Order of two Bloch levels at S in an orthorhombic lattice with space group Pban

A particle in the infinite continuum has H = −∇² + V, with

V = C₁ + C₂ − 0.8 C₃
C₁ = sin x sin y
C₂ = sin x sin y cos z
C₃ = cos x sin 2y sin z

The coordinates are the phases bᵢ·r of the cell's reciprocal basis, so ∇² = ∂x² + 1.5∂y² + 2∂z², with energies in units of ħ²b₁²/2m. Reciprocal vectors G = (h, j, l) have integer entries, and |G|² = h² + 1.5j² + 2l².

At Bloch vector k = (1/2, 1/2, 0), sector A is even under (x, y, z) → (−x + π, −y + π, z), and odd under (−x + π, y, −z). Sector B is even under (x + π, y + π, −z), and odd under (−x, −y, −z). Bound their lowest levels, E_A and E_B, and Δ = E_B − E_A.

Bounds are rounded outwards (lower ones down, upper ones up). Percentages, and bounds on Δ for this V, come from the printed numbers.

Term by term V ≥ −(1×1 + 1×1 + 0.8×1) = −2.8, and subdividing the cell proves V ≥ v = −2.01.

Sector A has symmetrized waves of kinetic energy 0.625, 2.625, 2.625, …, of which 18 are needed.

function | kinetic energy t | mean square
f₁ = sin(x/2 + y/2) − cos(x/2 − y/2) | 0.625 | 1
f₂ = cos(3x/2 + y/2) + sin(3x/2 − y/2) | 2.625 | 1
f₃ = sin(x/2 + y/2) cos z − cos(x/2 − y/2) cos z | 2.625 | 1/2
f₄ = cos(x/2 + 3y/2) − sin(x/2 − 3y/2) | 3.625 | 1
f₅ = cos(3x/2 + y/2) cos z + sin(3x/2 − y/2) cos z | 4.625 | 1/2
f₆ = sin(3x/2 + 3y/2) + cos(3x/2 − 3y/2) | 5.625 | 1
f₇ = cos(x/2 + 3y/2) cos z − sin(x/2 − 3y/2) cos z | 5.625 | 1/2
f₈ = cos(x/2 + 3y/2) sin z + sin(x/2 − 3y/2) sin z | 5.625 | 1/2
f₉ = sin(5x/2 + y/2) − cos(5x/2 − y/2) | 6.625 | 1
f₁₀ = sin(3x/2 + 3y/2) sin z − cos(3x/2 − 3y/2) sin z | 7.625 | 1/2
f₁₁ = sin(3x/2 + 3y/2) cos z + cos(3x/2 − 3y/2) cos z | 7.625 | 1/2
f₁₂ = sin(5x/2 + y/2) cos z − cos(5x/2 − y/2) cos z | 8.625 | 1/2
f₁₃ = cos(5x/2 + 3y/2) − sin(5x/2 − 3y/2) | 9.625 | 1
f₁₄ = cos(5x/2 + 3y/2) cos z − sin(5x/2 − 3y/2) cos z | 11.625 | 1/2
f₁₅ = cos(5x/2 + 3y/2) sin z + sin(5x/2 − 3y/2) sin z | 11.625 | 1/2
f₁₆ = sin(x/2 + 5y/2) sin z + cos(x/2 − 5y/2) sin z | 11.625 | 1/2
f₁₇ = cos(3x/2 + 5y/2) sin z − sin(3x/2 − 5y/2) sin z | 13.625 | 1/2
f₁₈ = sin(5x/2 + 5y/2) sin z + cos(5x/2 − 5y/2) sin z | 17.625 | 1/2

C₁f₁ = (1/4) f₁ + (1/4) f₂ + (1/4) f₄ − (1/4) f₆
C₂f₁ = (1/4) f₃ + (1/4) f₅ + (1/4) f₇ − (1/4) f₁₁
C₃f₁ = (1/4) f₈ − (1/4) f₁₀ − (1/4) f₁₆ − (1/4) f₁₇
Vf₁ = 0.25 f₁ + 0.25 f₂ + 0.25 f₃ + 0.25 f₄ + 0.25 f₅ − 0.25 f₆ + 0.25 f₇ − 0.2 f₈ + 0.2 f₁₀ − 0.25 f₁₁ + 0.2 f₁₆ + 0.2 f₁₇
C₁f₂ = (1/4) f₁ + (1/4) f₄ − (1/4) f₉ − (1/4) f₁₃
C₂f₂ = (1/4) f₃ + (1/4) f₇ − (1/4) f₁₂ − (1/4) f₁₄
C₃f₂ = −(1/4) f₈ − (1/4) f₁₅ + (1/4) f₁₆ + (1/4) f₁₈
Vf₂ = 0.25 f₁ + 0.25 f₃ + 0.25 f₄ + 0.25 f₇ + 0.2 f₈ − 0.25 f₉ − 0.25 f₁₂ − 0.25 f₁₃ − 0.25 f₁₄ + 0.2 f₁₅ − 0.2 f₁₆ − 0.2 f₁₈

So f₁ has energy θ = 0.625 + 0.25 = 0.875, and squared couplings (after normalization) w₂ = 0.25² = 0.0625, w₃ = 0.25²/2 = 0.03125, w₄ = 0.25² = 0.0625, w₅ = 0.25²/2 = 0.03125, w₆ = 0.25² = 0.0625, w₇ = 0.25²/2 = 0.03125, w₈ = 0.2²/2 = 0.02, w₁₀ = 0.2²/2 = 0.02, w₁₁ = 0.25²/2 = 0.03125, w₁₆ = 0.2²/2 = 0.02 and w₁₇ = 0.2²/2 = 0.02. Orthogonal to f₁ and f₂, H ≥ t + v ≥ 2.625 − 2.01 = 0.615. So E = 0.493 is a lower bound if the Schur complement of H − E on f₁ and f₂ is nonnegative. Each other function lowers that by at most the product of its couplings over t + v − E, which leaves [[a, b], [b, c]], with
a = 0.382 − 0.03125/0.122 − 0.0625/1.122 − 0.03125/2.122 − 0.11375/3.122 − 0.05125/5.122 − 0.02/9.122 − 0.02/11.122 ≥ 0.0049
c = 2.132 − 0.03125/0.122 − 0.0625/1.122 − 0.05125/3.122 − 0.0625/4.122 − 0.03125/6.122 − 0.0625/7.122 − 0.07125/9.122 − 0.02/15.122 ≥ 1.7655
|b| = |0.25 − 0.03125/0.122 − 0.0625/1.122 − 0.01125/3.122 + 0.02/9.122| ≤ 0.0633
As a > 0 and ac ≥ b², E_A ≥ 0.493. From above, f₁ + u f₂ has energy (0.875 + 0.5 u + 2.625 u²)/(1 + u²), and u = −0.14 gives E_A ≤ 0.840.

Sector B starts at t = 0.625, 2.625, 2.625, …, of which 18 are needed.

function | t | mean square
g₁ = sin(x/2 − y/2) | 0.625 | 1/2
g₂ = sin(3x/2 + y/2) | 2.625 | 1/2
g₃ = sin(x/2 − y/2) cos z | 2.625 | 1/4
g₄ = sin(x/2 + 3y/2) | 3.625 | 1/2
g₅ = sin(3x/2 + y/2) cos z | 4.625 | 1/4
g₆ = sin(3x/2 − 3y/2) | 5.625 | 1/2
g₇ = sin(x/2 + 3y/2) cos z | 5.625 | 1/4
g₈ = cos(x/2 − 3y/2) sin z | 5.625 | 1/4
g₉ = sin(5x/2 − y/2) | 6.625 | 1/2
g₁₀ = cos(3x/2 + 3y/2) sin z | 7.625 | 1/4
g₁₁ = sin(3x/2 − 3y/2) cos z | 7.625 | 1/4
g₁₂ = sin(5x/2 − y/2) cos z | 8.625 | 1/4
g₁₃ = sin(5x/2 + 3y/2) | 9.625 | 1/2
g₁₄ = sin(5x/2 + 3y/2) cos z | 11.625 | 1/4
g₁₅ = cos(5x/2 − 3y/2) sin z | 11.625 | 1/4
g₁₆ = cos(x/2 + 5y/2) sin z | 11.625 | 1/4
g₁₇ = cos(3x/2 − 5y/2) sin z | 13.625 | 1/4
g₁₈ = cos(5x/2 + 5y/2) sin z | 17.625 | 1/4

C₁g₁ = −(1/4) g₁ − (1/4) g₂ + (1/4) g₄ + (1/4) g₆
C₂g₁ = −(1/4) g₃ − (1/4) g₅ + (1/4) g₇ + (1/4) g₁₁
C₃g₁ = −(1/4) g₈ − (1/4) g₁₀ + (1/4) g₁₆ + (1/4) g₁₇
Vg₁ = −0.25 g₁ − 0.25 g₂ − 0.25 g₃ + 0.25 g₄ − 0.25 g₅ + 0.25 g₆ + 0.25 g₇ + 0.2 g₈ + 0.2 g₁₀ + 0.25 g₁₁ − 0.2 g₁₆ − 0.2 g₁₇
C₁g₂ = −(1/4) g₁ + (1/4) g₄ + (1/4) g₉ − (1/4) g₁₃
C₂g₂ = −(1/4) g₃ + (1/4) g₇ + (1/4) g₁₂ − (1/4) g₁₄
C₃g₂ = (1/4) g₈ + (1/4) g₁₅ − (1/4) g₁₆ − (1/4) g₁₈
Vg₂ = −0.25 g₁ − 0.25 g₃ + 0.25 g₄ + 0.25 g₇ − 0.2 g₈ + 0.25 g₉ + 0.25 g₁₂ − 0.25 g₁₃ − 0.25 g₁₄ − 0.2 g₁₅ + 0.2 g₁₆ + 0.2 g₁₈

Here θ = 0.625 − 0.25 = 0.375, and w₂ = 0.25² = 0.0625, w₃ = 0.25²/2 = 0.03125, w₄ = 0.25² = 0.0625, w₅ = 0.25²/2 = 0.03125, w₆ = 0.25² = 0.0625, w₇ = 0.25²/2 = 0.03125, w₈ = 0.2²/2 = 0.02, w₁₀ = 0.2²/2 = 0.02, w₁₁ = 0.25²/2 = 0.03125, w₁₆ = 0.2²/2 = 0.02 and w₁₇ = 0.2²/2 = 0.02. Keeping g₁ and g₂, with E = 0.149 below 2.625 − 2.01:
a = 0.226 − 0.03125/0.466 − 0.0625/1.466 − 0.03125/2.466 − 0.11375/3.466 − 0.05125/5.466 − 0.02/9.466 − 0.02/11.466 ≥ 0.0575
c = 2.476 − 0.03125/0.466 − 0.0625/1.466 − 0.05125/3.466 − 0.0625/4.466 − 0.03125/6.466 − 0.0625/7.466 − 0.07125/9.466 − 0.02/15.466 ≥ 2.3155
|b| = |−0.25 − 0.03125/0.466 − 0.0625/1.466 − 0.01125/3.466 + 0.02/9.466| ≤ 0.3609
As a > 0 and ac ≥ b², E_B ≥ 0.149. From above, g₁ + u g₂ has energy (0.375 − 0.5 u + 2.625 u²)/(1 + u²), and u = 0.11 gives E_B ≤ 0.348.

So far −0.691 ≤ Δ ≤ −0.145, which already puts B lower. Now let P project on a sector's n functions of least kinetic energy, listed above or not. Ritz's upper bound ignores the rest. Schur's lower bound keeps the couplings to them, but lowers V to −2.01 among them. Aronszajn's lowers W = V + 2.01 ≥ 0 to WP(PWP)⁻¹PW, and also bounds the second level, which Temple's inequality needs.

sector | n | Ritz (upper) | Schur | Aronszajn | Temple | (upper − best lower)/splitting | time
A | 1 | 0.88 | 0.37 | 0.41 | no bound | 90% | 3 ms
A | 4 | 0.83 | 0.71 | 0.72 | 0.50 | 21% | 3 ms
A | 10 | 0.789 | 0.772 | 0.772 | 0.727 | 3.2% | 4 ms
A | 28 | 0.7781 | 0.7762 | 0.7763 | 0.7666 | 0.34% | 7 ms
A | 63 | 0.776576 | 0.776554 | 0.776554 | 0.776299 | 0.0042% | 14 ms
A | 153 | 0.77655621 | 0.77655610 | 0.77655610 | 0.77655383 | 2.1×10⁻⁵% | 51 ms
B | 1 | 0.38 | 0.09 | 0.12 | −1.27 | 50% | 3 ms
B | 4 | 0.33 | 0.19 | 0.21 | 0.06 | 23% | 4 ms
B | 10 | 0.266 | 0.249 | 0.249 | 0.208 | 3.2% | 5 ms
B | 28 | 0.2546 | 0.2525 | 0.2525 | 0.2422 | 0.40% | 7 ms
B | 63 | 0.252833 | 0.252808 | 0.252808 | 0.252554 | 0.0048% | 15 ms
B | 153 | 0.25281057 | 0.25281049 | 0.25281049 | 0.25280924 | 1.5×10⁻⁵% | 53 ms

Hence −0.52374572 ≤ Δ ≤ −0.52374553, and B is lower. Among all the levels at this k (uncertified), E_A is shared by bands 3 and 4 and E_B is shared by bands 1 and 2.

First-order perturbation theory gives Δ = −0.5. Second order gives 0.875 − 0.09375/2 − 0.0625/3 − 0.03125/4 − 0.11375/5 − 0.05125/7 − 0.02/11 − 0.02/13 ≈ 0.766 for A, which is provably too low, by about 2.0% of |Δ|. For B it gives 0.375 − 0.09375/2 − 0.0625/3 − 0.03125/4 − 0.11375/5 − 0.05125/7 − 0.02/11 − 0.02/13 ≈ 0.266, which is provably too high, by about 2.5% of |Δ|.

With λV in place of V, second order predicts Δ ≈ −0.5 λ.

λ | predicted | certified Δ
−1 | 0.500 | [0.523, 0.524]
0.25 | −0.125 | [−0.126, −0.125]
0.5 | −0.250 | [−0.254, −0.253]
1 | −0.500 | [−0.524, −0.523]
2 | −1.00 | [−1.16, −1.15]
4 | −2.00 | [−2.55, −2.54]